Casimir inequalities for the spin-2 Heisenberg J₁–J₄ chain

Each site n ∈ ℤ has a spin Sₙ of length 2 (ħ = 1), and

H = Σₙ [2 Sₙ·Sₙ₊₁ − Sₙ·Sₙ₊₄].

Bound the ground-state energy per site, e, in exact rationals by adding angular momenta.

Bounds and percentage ranges are rounded outwards (lower ends down, upper ends up). The gap and percentages come from the printed bounds.

Averaged over n, let x = ⟨Sₙ·Sₙ₊₁⟩ and y = ⟨Sₙ·Sₙ₊₄⟩, so that e = 2x − y. A block here is two groups of spins, with one coupling inside each and one between them. The pairs in a group of total length A add up to [A(A + 1) − Σs(s + 1)]/2, and groups of lengths A ≥ B have a scalar product in [−B(A + 1), AB]. A block's lowest level is a linear inequality on the means, and a linear program combines these.

Single bonds give x ≥ −6 and y ≤ 4, so e ≥ −12 − 4 = −16.

Blocks of three spins:
- S₂·(S₁ + S₃) ≥ −2×(4 + 1), so x ≥ −5 (the last optimum had −6).
Then e = 2x − y ≥ −10 − 4 = −14. An optimal point is x = −5, y = 4. Such blocks of four, five or six gain nothing in x and y alone.

All two-group blocks of up to six among nine consecutive spins, with 8 unknowns, stay at −14.

From above, take products of blocks in which two groups at full length are coupled to their least total spin. The projection theorem gives the moments, and a bond between blocks has their product. Periods of 1, 2, 3, 4 and 6 sites were searched.
- Single spins, repeated every two sites: point S₁ up and S₂ down. Then x = −4 and y = 4, so e ≤ −12.
- Pairs: nothing lower was found.
- Up to four spins: nothing lower was found.

Numerically, locally translation-invariant density matrices on 5 spins certify e ≥ −13.555 (1 s), and a matrix-product state of bond dimension 32 certifies e ≤ −12.946 (2 s). The gap between the rational bounds −14 and −12 is 2.00, about 15% of |e| ≈ 12.946. By the numerical bounds, the rational lower bound's own error is 22 to 53% of that gap.

The matrix-product state has x = −4.6156 and y = 3.7155 (uncertified). Its excess over −14, which includes its own error, is the sum of each inequality's slack times its multiplier:

inequality | slack | multiplier | product
x ≥ −5 | 0.3844 | 2 | 0.7688
y ≤ 4 | 0.2845 | 1 | 0.2845

These products, from the rounded means, add up to 1.0533.